⁷Li in the p3/2–p1/2 shell model with a contact force

⁷Li is modelled as one proton and two neutrons outside an inert ⁴He core, in the finite basis of the orbits 0p3/2 and 0p1/2 at ε = 0 and 3 MeV. They interact only through the contact force −C b³ δ(r₁ − r₂), for oscillator orbitals of length b, with C = 60 MeV. Bound the ground-state energy E, the lowest of 21 levels.

Bounds are rounded outwards (lower ones down, upper ones up). Gaps come from the printed numbers.

Diagonal elements of the interaction V, in MeV:
p3/2–p3/2, J = 0…3: −3.17, −1.90, −0.63, −1.90
p3/2–p1/2, J = 1, 2: −3.17, −1.90 (T = 0) and 0, −1.27 (T = 1)
p1/2–p1/2, J = 0, 1: −1.59, −1.59
Between J = 0 pairs in p3/2, p1/2, V ≈ [−3.17, −2.24; −2.24, −1.59].

Average over all determinants of protons (p3/2)¹, neutrons (p3/2)². Pair counts times means of the unrounded V, isospin 0 then 1, are 1.25·(−1.905) + 1.75·(−1.058) for p3/2–p3/2. With Σε = 0, this centroid gives E ≤ −4.23.

H is the sum over 3 pairs of V + (ε₁ + ε₂)/2, whose lowest eigenvalues, with their (J, T), are at least −4.091 (0, 1), −3.904 (1, 0), −1.905 (3, 0) and −1.200 (2, 1). So E ≥ 3·(−4.091) ≥ −12.28.

Minimizing ⟨H⟩ over two-body density matrices that obey necessary conditions gives a lower bound. Coupled to good angular momentum, the matrix has 15 entries, with ⟨T²⟩ ≥ 3/4. D, Q and G require ⟨O†O⟩ ≥ 0 for O = aa, a†a† and a†a, and T1 and T2 require ⟨O†O + OO†⟩ ≥ 0 for a†a†a† and a†a†a, in blocks labelled by the rank and isospin of O. Where a row's optimum clearly violates a block not yet imposed, one is named.
conditions | blocks, largest size | E ≥ | gap | violated eigenvalue | time
D | 6, 3 | −12.28 | 79% | G(1, 0): −0.32 | 10 ms
DQ | 12, 3 | −12.28 | 79% | G(1, 0): −0.32 | 20 ms
DG | 14, 4 | −9.64 | 20% | T2(3/2, 1/2): −0.032 | 20 ms
DQG | 20, 4 | −9.64 | 20% | T2(3/2, 1/2): −0.032 | 30 ms
+T1 | 27, 5 | −9.64 | 20% | T2(3/2, 1/2): −0.032 | 40 ms
+T2 | 36, 17 | −9.56 | 19% | – | 70 ms
From above, Hartree–Fock (40 ms) gives −6.77 and diagonalization (21 states, 6 ms) gives −8.72. So −9.56 ≤ E ≤ −8.72 MeV, with the lower bound from the +T2 row, whose own certificate isn't printed. Gaps to that upper bound are shares of 4.49 MeV, the trial state's gain below the centroid.

In the trial state, the DQG certificate's squares make up its gap of 0.92 MeV (G 87%, D 13%). Of its 8 G blocks, these matter most. Listed, from unrounded values, are the lowest eigenvalue at the DQ optimum, the MeV lost if the block is dropped, its squares' value in the trial state, and the main transitions in its leading square.
block | eigenvalue | loss | value | transitions
(1, 0) | −0.32 | 2.4 | 0.70 | 33% p1/2→p3/2, 30% p3/2→p3/2, 29% p1/2→p1/2
(2, 0) | −0.17 | 0.030 | 0.06 | 78% p1/2→p3/2, 22% p3/2→p1/2
(3, 0) | −0.32 | 0.011 | 0.04 | 100% p3/2→p3/2

The orbits' occupations (uncertified), and the number of pairs in the fullest J = 0 isotriplet, with I the total spin:
optimum | p3/2 | p1/2 | pairs | ⟨I²⟩
DQ | 2.57 | 0.43 | 3.00 | −10.0
DQG | 2.67 | 0.33 | 1.66 | 0.9
+T1 | 2.67 | 0.33 | 1.66 | 0.9
+T2 | 2.64 | 0.36 | 1.54 | 0.4
Hartree–Fock | 2.69 | 0.31 | 0.62 | 7.0
diagonalization | 2.65 | 0.35 | 1.04 | 3.8
The +T2 optimum is still no state, as an odd number of nucleons has ⟨I²⟩ ≥ 3/4.

The lowest level of each of these spins, with the same H, has these two lower bounds and upper bound:
I | DQG | +T2 | E ≤
1/2 | −9.64 | −9.56 | −7.72
3/2 | −9.36 | −9.17 | −8.72
5/2 | −7.90 | −7.53 | −4.05
7/2 | −4.77 | −4.50 | −4.47
These figures can't order I = 1/2 against I = 3/2. Above the I = 3/2 level, I = 7/2 lies at 4.22 to 4.70 and I = 5/2 lies at 1.19 to 5.12 MeV.